The order of the low levels of B₃¹³⁺ (equilateral triangle, R = 0.4 bohr)

Two electrons move in the continuum around fixed nuclei: B(1), B(2) and B(3) form an equilateral triangle of side R, where R = 0.4. In atomic units Ĥ = h₁ + h₂ + 1/r₁₂, with h = −∇²/2 − 5/r_B(1) − 5/r_B(2) − 5/r_B(3). Energies omit the nuclear repulsion, 3·25/0.4 = 187.5. The point group is D3h, with B(1) at (0.23, 0, 0), B(2) at (−0.12, 0.20, 0) and B(3) at (−0.12, −0.20, 0). Levels are numbered 1¹A₁′, 2¹A₁′, … in each sector. How much of their order can be proved?

Bounds are rounded outwards (lower ones down, upper ones up). Gaps come from the printed numbers.

The states of h below −5.1 are counted by the eigenvalues above 1 of its Birman–Schwinger kernel. Expanding that in 1950 Sturmians, with a bound on the rest, shows that eigenvalue number 31 is at most 0.961, so there are only 30: 7×a₁′ + 6×e′ + 4×a₂″ + 3×e″ + a₂′. Gaussian orbitals |i⟩ approximate those, and 2×e′ + e″ + 2×a₁′ + a₂″ more allow for correlation. Bounds on their residuals prove h ≥ Σ eᵢ|i⟩⟨i| − 5.1(1 − P), where P projects on all 39. These are the main ones used below, with their radius about the centre of charge and their e:

orbital | √⟨r²⟩ | e
1a₁′ | 0.289 | −42.951
1e′ | 0.397 | −27.876
1a₂″ | 0.507 | −20.517
2a₁′ | 0.724 | −16.543
2e′ | 0.72 | −13.512
1e″ | 0.79 | −11.957
3a₁′ | 0.79 | −11.878
3e′ | 0.94 | −11.752
2a₂″ | 1.1 | −10.155
4a₁′ | 1.4 | −8.674

Without repulsion a configuration has its bare energy, the sum of its e. A state with an electron outside P is only known to lie above −42.951 − 5.1 = −48.051, a ceiling on every bound from these orbitals. Bazley's projection restores part of the repulsion: by Cauchy–Schwarz, 1/r₁₂ is at least the operator that is (Q r₁₂ Q)⁻¹ on a set Q of configurations and 0 elsewhere, so that replacement lowers every level. Here Q holds all 1521 products, and the true Ĥ in the same space gives upper bounds (35 s). Each gap is relative to the level's distance below the one-electron ion at −42.945.

level | leading configuration (uncertified) | its bare energy | lower | upper | gap
1¹A₁′ | (1a₁′)² over 99% | −42.951 − 42.951 = −85.902 | −82.724 | −82.522 | 0.51%
1³E′ | 1a₁′ 1e′ over 99% | −42.951 − 27.876 = −70.827 | −68.684 | −68.633 | 0.20%
1¹E′ | 1a₁′ 1e′ over 99% | −42.951 − 27.876 = −70.827 | −67.701 | −67.428 | 1.1%
1³A₂″ | 1a₁′ 1a₂″ over 99% | −42.951 − 20.517 = −63.468 | −61.517 | −61.473 | 0.24%
1¹A₂″ | 1a₁′ 1a₂″ 99% | −42.951 − 20.517 = −63.468 | −61.132 | −60.991 | 0.78%
1³A₁′ | 1a₁′ 2a₁′ over 99% | −42.951 − 16.543 = −59.494 | −57.963 | −57.939 | 0.16%
2¹A₁′ | 1a₁′ 2a₁′ 99% | −42.951 − 16.543 = −59.494 | −57.733 | −57.633 | 0.68%
2¹E′ | 1a₁′ 2e′ 91% | −42.951 − 13.512 = −56.463 | −54.923 | −54.848 | 0.63%
2³E′ | 1a₁′ 2e′ 99% | −42.951 − 13.512 = −56.463 | −54.914 | −54.844 | 0.59%
1³A₂′ | (1e′)² over 99% | −27.876 − 27.876 = −55.752 | −53.708 | −53.651 | 0.53%
1³E″ | 1a₁′ 1e″ 99% | −42.951 − 11.957 = −54.908 | −53.506 | −53.447 | 0.56%
1¹E″ | 1a₁′ 1e″ 99% | −42.951 − 11.957 = −54.908 | −53.481 | −53.404 | 0.74%
3¹A₁′ | 1a₁′ 3a₁′ 87% | −42.951 − 11.878 = −54.829 | −53.479 | −53.389 | 0.86%
3³E′ | 1a₁′ 3e′ 99% | −42.951 − 11.752 = −54.703 | −53.457 | −53.418 | 0.37%
2³A₁′ | 1a₁′ 3a₁′ 99% | −42.951 − 11.878 = −54.829 | −53.432 | −53.361 | 0.68%
3¹E′ | 1a₁′ 3e′ 96% | −42.951 − 11.752 = −54.703 | −53.387 | −53.296 | 0.88%
4¹E′ | (1e′)² 88% | −27.876 − 27.876 = −55.752 | −53.301 | −53.073 | 2.3%
4¹A₁′ | (1e′)² 87% | −27.876 − 27.876 = −55.752 | −52.978 | −52.679 | 3.1%
2³A₂″ | 1a₁′ 2a₂″ 99% | −42.951 − 10.155 = −53.106 | −52.007 | −51.978 | 0.32%
2¹A₂″ | 1a₁′ 2a₂″ 98% | −42.951 − 10.155 = −53.106 | −51.924 | −51.862 | 0.70%
3³A₁′ | 1a₁′ 4a₁′ 99% | −42.951 − 8.674 = −51.625 | −50.718 | −50.694 | 0.31%
5¹A₁′ | 1a₁′ 4a₁′ 98% | −42.951 − 8.674 = −51.625 | −50.649 | −50.595 | 0.71%

The same calculation puts every other level at −49.507 or above, so exactly 7·1 + 5·2 + 6·3 + 4·6 = 59 states lie lower, counting each level's spin and spatial degeneracy. The proved order is 1¹A₁′ < 1³E′ < 1¹E′ < 1³A₂″ < 1¹A₂″ < 1³A₁′ < 2¹A₁′ < {2¹E′, 2³E′} < 1³A₂′ < {1³E″, 1¹E″, 3¹A₁′, 3³E′, 2³A₁′, 3¹E′, 4¹E′} < 4¹A₁′ < 2³A₂″ < 2¹A₂″ < 3³A₁′ < 5¹A₁′, with chains of overlapping enclosures in braces. Within braces, 1³E″ lies below 2³A₁′ and 3¹E′; 1¹E″, 3¹A₁′ and 3³E′ lie below 3¹E′ and 4¹E′; 2³A₁′ lies below 4¹E′. Repulsion puts 3¹E′ below 4¹A₁′, although 1a₁′ 3e′ starts 1.049 above (1e′)².

Separate Temple–Lehmann bounds with correlated Gaussians, listed only where they beat Bazley's and at least halve the gap, narrow 1¹A₁′ to [−82.5285420, −82.5285209], 1³E′ to [−68.635123, −68.634742], 1¹E′ to [−67.440484, −67.439995] and 4¹E′ to [−53.192, −53.091]. That sharpens the order to 1¹A₁′ < 1³E′ < 1¹E′ < 1³A₂″ < 1¹A₂″ < 1³A₁′ < 2¹A₁′ < {2¹E′, 2³E′} < 1³A₂′ < {1³E″, 1¹E″, 3¹A₁′, 3³E′, 2³A₁′, 3¹E′} < 4¹E′ < 4¹A₁′ < 2³A₂″ < 2¹A₂″ < 3³A₁′ < 5¹A₁′. Within braces, 1³E″ lies below 2³A₁′ and 3¹E′; 1¹E″, 3¹A₁′ and 3³E′ lie below 3¹E′.

Where one configuration makes up at least half of both a triplet and a singlet of the same symmetry, the best of these enclosures test Hund's rule. The means are those of the pure configuration in each spin:

configuration | levels | ⟨r₁₂⟩ | ⟨1/r₁₂⟩ | singlet − triplet | lower level
1a₁′ 1e′ | 1³E′, 1¹E′ | 0.520, 0.382 | 2.20, 3.50 | [1.194258, 1.195128] | triplet
1a₁′ 1a₂″ | 1³A₂″, 1¹A₂″ | 0.577, 0.505 | 2.02, 2.56 | [0.341, 0.526] | triplet
1a₁′ 2a₁′ | 1³A₁′, 2¹A₁′ | 0.735, 0.718 | 1.57, 1.92 | [0.206, 0.330] | triplet
1a₁′ 2e′ | 2³E′, 2¹E′ | 0.722, 0.715 | 1.65, 1.81 | [−0.079, 0.066] | undecided
1a₁′ 1e″ | 1³E″, 1¹E″ | 0.789, 0.785 | 1.49, 1.56 | [−0.034, 0.102] | undecided
1a₁′ 3e′ | 3³E′, 3¹E′ | 0.925, 0.919 | 1.29, 1.44 | [0.031, 0.161] | triplet
1a₁′ 3a₁′ | 2³A₁′, 3¹A₁′ | 0.787, 0.783 | 1.49, 1.57 | [−0.118, 0.043] | undecided
1a₁′ 2a₂″ | 2³A₂″, 2¹A₂″ | 1.07, 1.06 | 1.14, 1.27 | [0.054, 0.145] | triplet
1a₁′ 4a₁′ | 3³A₁′, 5¹A₁′ | 1.32, 1.32 | 0.939, 1.04 | [0.045, 0.123] | triplet